Consistent marginals for the spin-1 Heisenberg trimerized chain

Each cell n ∈ ℤ has spins aₙ, bₙ and cₙ of length 1 (ħ = 1), and

H = Σₙ [aₙ·bₙ + bₙ·cₙ + 1.5 cₙ·aₙ₊₁].

Bound the ground-state energy per cell, e, by requiring a cluster's density matrix to look translation invariant.

Gaps and percentages come from the printed, rounded numbers.

On the consecutive sites a₁, b₁, c₁, a₂, b₂, c₂ (written a₁…c₂), sharing each term equally among its copies gives

K = (1/2) (a₁·b₁ + a₂·b₂ + b₁·c₁ + b₂·c₂) + (3/2) c₁·a₂,

whose translates add up to H. The lowest sectors of K begin at −5.3824 for total spin 0 (15 multiplets), −5.077 for 1 (36) and −4.438 for 2 (40). So e ≥ −5.383 (bounds are verified and rounded outwards). Averaged over translations, the true state has the same reduced density matrix (marginal) on a₁b₁c₁ and a₂b₂c₂, and minimizing ⟨K⟩ under that condition raises the bound to −5.050. To see what matters, each row below requires one more operator to have the same mean on all its copies in the cluster. Each was picked for its gain and simplicity, from up to 13 tried at that step.

operator | copies' means in the previous optimal density matrix | e ≥ | part of the full gain so far
aₙ·bₙ | −1.86, −0.80 | −5.067 | 95%
bₙ·cₙ | −1.27, −1.51 | −5.051 | 99.7%

The multipliers of these conditions add terms that cancel between translates. Rounded, they give the certificate

K′ = 0.25 a₁·b₁ + 0.75 a₂·b₂ + 0.75 b₁·c₁ + 0.25 b₂·c₂ + 1.5 c₁·a₂.

The lowest sectors of K′ begin at −5.0652 for total spin 0, −4.982 for 1 and −4.665 for 2. So e ≥ −5.066. The last row's −5.051 uses the multipliers before rounding, and the full −5.050 uses all the conditions, in separate certificates.

Matrix-product states of bond dimension χ give e ≤ −4.735 (χ = 2), −4.835 (χ = 4), −4.929 (χ = 8) and −4.930 (χ = 16 to 32). The best product state found has −3.500, so the correlation energy is about 1.430. The table's three lower bounds impose no condition, equal means for the terms of H, and equal marginals. The gap from the third to −4.930 is given relative to the correlation energy.

best cluster tried of each length | states | no condition | terms of H | marginals | gap | time
b₁…b₂ | 81 | −5.281 | −5.281 | −5.281 | 25% | 0.03 s
a₁…b₂ | 243 | −5.067 | −5.051 | −5.051 | 8.5% | 0.2 s
a₁…c₂ | 729 | −5.383 | −5.051 | −5.050 | 8.4% | 0.3 s
b₁…b₃ | 2187 | −5.010 | −4.979 | −4.978 | 3.4% | 0.4 s
a₁…b₃ | 6561 | −5.060 | −4.979 | −4.975 | 3.1% | 7 s

Hence −4.975 ≤ e ≤ −4.930. The lower bound comes from the marginals on a₁…b₃, by a separate certificate that is not printed. On a₁…b₃, operators outside H close 8% of the gap left at −4.979.

uncertified mean | optimum on 6 spins | on 8 | trial state
aₙ·bₙ | −1.382 | −1.365 | −1.341
bₙ·cₙ | −1.382 | −1.372 | −1.341
cₙ·aₙ₊₁ | −1.523 | −1.492 | −1.499

The optimum has entropy under 0.01 bits on a₁…c₂ but 2.37 on a₁b₁c₁, a drop that no translation-invariant state can have. On a₁…b₃ the drop is 1.6 bits.

With coefficient g on O = cₙ·aₙ₊₁, equal marginals within a₁…b₃ and freshly optimized trial states with χ ≤ 16 give:

g | e ≥ | e ≤ | product state | gap | ⟨O⟩ at the optimum | in the trial state
0.375 | −3.413 | −3.384 | −2.375 | 2.9% | −1.226 | −1.189
0.75 | −3.902 | −3.861 | −2.750 | 3.7% | −1.372 | −1.338
1.5 | −4.975 | −4.930 | −3.500 | 3.1% | −1.492 | −1.499
2.25 | −6.140 | −6.099 | −4.250 | 2.2% | −1.609 | −1.613
3 | −7.382 | −7.343 | −5.000 | 1.7% | −1.698 | −1.701